Electrons at fillings 1/5, 3/8 and 3/5 of bilayer graphene's N = 2 Landau level, with Yukawa repulsion

Spin-polarized electrons on the infinite plane are confined to bilayer graphene's N = 2 Landau level, with ν particles per flux quantum. Lengths are in magnetic lengths ℓ, and energies in e²/ℓ. The pair potential is v(r) = exp(−1.5r)/r, with transform v̂(k) = 2π/√(k² + 2.25). The level's form factor is F = 1 − (1/2)x + (1/16)x², with x = k². We bound ε, the least interaction energy per particle less the uniform mean field, in this projected model.

Bounds are rounded outwards: lower ones and their terms down, and upper ones (the trial states' energies) up. Gaps and percentages come from the printed numbers.

The guiding centres Rⱼ have a structure factor s = ⟨|Σⱼ exp(ik·Rⱼ)|²⟩/N ≥ 0, averaged over angles and without the mean density's peak. Write x = k² and [f] = ∫s f exp(−x/2) dx. A particle has on average aₘ = 2ν − 2(−1)ᵐ + [Lₘ] ≥ 0 partners of relative angular momentum m, with Laguerre's Lₘ(x). The statistics make aₘ = 0 for even m. Pairs of holes can't be negative in number either, so aₘ ≥ 8 − 4/ν for odd m. With U = (1 − (1/2)x + (1/16)x²)² v̂/(4π), ε = ε₀ + [U]/2, where ε₀ = −½∫U exp(−x/2) dx = −0.115755, rounded down. Since s ≥ 0, any W ≤ U has [W] ≤ [U]. A certificate is a W whose moment the constraints bound from below. Interval arithmetic proves each inequality for all x > 0.

Those are the pair constraints. For three-fermion operators O, ⟨O†O + OO†⟩ ≥ 0 gives matrix conditions on the same unknowns. T2 is for a pair with odd m and a hole with angular momentum j about it, up to some m + j. Its diagonal is aₘ/4 + [ψ] ≥ 1, where ψ = 2(i!/(i + l)!) xˡ Lᵢ⁽ˡ⁾(x)² exp(−x/2), i = min(m, j) and l = |m − j|. T1 is for three particles, up to some total angular momentum, and starts with 3a₁ + a₃ ≥ 16 − 16/(3ν).

ν = 1/5.
W = 0.1234L₀ + 0.0691L₁ + 0.0443L₂ + 0.0095L₃ + 0.0156L₄ + 0.0025L₅ = 0.2644 − 0.2611x + 0.1914x²/2 − 0.0969x³/6 + 0.0281x⁴/24 − 0.0025x⁵/120 ≤ U

x | 0.5 | 1 | 1.5 | 2 | 4 | 5.7 | 10 | 13.8
U | 0.1767 | 0.0878 | 0.0394 | 0.0152 | 0 | 0.0058 | 0.7232 | 4.497
W | 0.1558 | 0.0840 | 0.0393 | 0.0139 | −0.0040 | 0.0051 | 0.6984 | 4.479

So [W] = 0.2044 − 0.5288ν + 0.0691a₁ + 0.0095a₃ + 0.0025a₅, and ε ≥ −0.115755 + 0.049320 = −0.066435.

ν = 3/8.
W = 0.0718L₀ + 0.0374L₁ + 0.0262L₂ + 0.0112L₄ + 0.0009L₅ = 0.1475 − 0.1391x + 0.1024x²/2 − 0.0538x³/6 + 0.0157x⁴/24 − 0.0009x⁵/120 ≤ U

x | 0.5 | 1 | 2.6 | 4 | 7.1 | 10 | 15 | 21.7
U | 0.1767 | 0.0878 | 0.0034 | 0 | 0.0590 | 0.7232 | 6.885 | 39.17
W | 0.0897 | 0.0513 | 0.0034 | −0.0038 | 0.0586 | 0.7015 | 6.740 | 38.58

So [W] = 0.1418 − 0.295ν + 0.0374a₁ + 0.0009a₅, and ε ≥ −0.11576 + 0.01558 = −0.10018.

ν = 3/5.
W = 0.0685L₀ + 0.0357L₁ + 0.0256L₂ + 0.0112L₄ + 0.0009L₅ = 0.1419 − 0.1362x + 0.1018x²/2 − 0.0538x³/6 + 0.0157x⁴/24 − 0.0009x⁵/120 ≤ U

x | 0.5 | 1 | 2 | 2.7 | 4 | 6.7 | 10 | 15
U | 0.1767 | 0.0878 | 0.0152 | 0.0025 | 0 | 0.0347 | 0.7232 | 6.885
W | 0.0854 | 0.0483 | 0.0116 | 0.0024 | −0.0026 | 0.0344 | 0.6949 | 6.711

So [W] = 0.01592 + 0.0357(a₁ − 4/3) + 0.0009(a₅ − 4/3), and ε ≥ −0.11576 + 0.00796 = −0.10780.

Upper bounds come from Hartree–Fock states. Uniform occupation gives νε₀, and each density wave adds its direct energy less its exchange. Laughlin's 1/p state has aₘ = 0 for m < p, so its energy is at most the largest that the constraints then allow. Each crystal starts as named and is iterated towards self-consistency, which changes its pattern where marked. Five crystals that converged poorly are left out.

State | ν = 1/5 | ν = 3/8 | ν = 3/5
uniform occupation | −0.02315 | −0.0434 | −0.0694
stripes | −0.05149 (period 4.6) | −0.0745 (period 4) | −0.0898 (period 3.9)
triangular Wigner crystal | −0.06099 | −0.0820 | −0.0942 (of holes)
triangular crystal of 2-particle bubbles | −0.05579 (relaxed to a honeycomb) | −0.0673 | −0.0860 (of holes)
Laughlin fluid | −0.05323 (1/5) | – | –
domains of Laughlin's 1/3 and 2/3 | – | −0.0712 | −0.0848

Optimized lower bounds follow, first from the pair constraints up to a given m, and last with one group of them left out.

Constraints | ν = 1/5 | ν = 3/8 | ν = 3/5 | Time
s ≥ 0 alone | −0.11576 | −0.1158 | −0.1158 | –
m ≤ 1 | −0.11213 | −0.1156 | −0.1157 | 0.05 s
m ≤ 3 | −0.08960 | −0.1105 | −0.1135 | 0.06 s
m ≤ 5 | −0.06620 | −0.1000 | −0.1077 | 0.05 s
m ≤ 7 | −0.06521 | −0.0993 | −0.1073 | 0.05 s
m ≤ 11 | −0.06520 | −0.0992 | −0.1073 | 0.07 s
m ≤ 15 | −0.06510 | −0.0990 | −0.1072 | 0.1 s
m ≤ 19 | −0.06504 | −0.0990 | −0.1072 | 0.1 s
pairs and T1 to 15 | −0.06504 | −0.0988 | −0.1069 | 0.2 s
pairs and T2 to 4 | −0.06504 | −0.0990 | −0.1072 | 0.2 s
pairs and T2 to 10 | −0.06489 | −0.0973 | −0.1048 | 0.6 s
pairs and T1 to 15 and T2 to 16 | −0.06450 | −0.0961 | −0.1042 | 1.4 s
m ≤ 19 without the statistics' zeros | −0.06511 | −0.0996 | −0.1075 | –
m ≤ 19 without aₘ ≥ 0 | −0.11229 | −0.1131 | −0.1072 | –
m ≤ 19 without hole pairs | – | – | −0.1141 | –

With gaps relative to the best trial state's gain over uniform occupation:
At ν = 1/5, −0.06450 ≤ ε ≤ −0.06099 (9.3%); T1 and T2 close 13% of the gap that pairs leave.
At ν = 3/8, −0.0961 ≤ ε ≤ −0.0820 (37%); T1 and T2 close 17% of the gap that pairs leave.
At ν = 3/5, −0.1042 ≤ ε ≤ −0.0942 (40%); T1 and T2 close 23% of the gap that pairs leave.

The first amplitudes at the relaxations' optima are uncertified, and 0 means under 0.0005.

m | 1 | 3 | 5 | 7
pseudopotential Vₘ | 0.0829 | 0.0174 | 0.00651 | 0.00137
ν = 1/5: aₘ with pair constraints | 0 | 0 | 0 | 0.83
with T1 and T2 | 0 | 0 | 0 | 2.33
in the best trial state | 0.01 | 0.17 | 0.71 | 1.38
ν = 3/8: aₘ with pair constraints | 0 | 2.35 | 0.71 | 4.81
with T1 and T2 | 0 | 2.51 | 1.70 | 1.64
in the best trial state | 0.46 | 1.80 | 2.13 | 1.34
ν = 3/5: aₘ with pair constraints | 1.33 | 3.22 | 1.92 | 4.20
with T1 and T2 | 1.37 | 3.36 | 2.44 | 1.80
in the best trial state | 1.72 | 2.68 | 2.74 | 2.19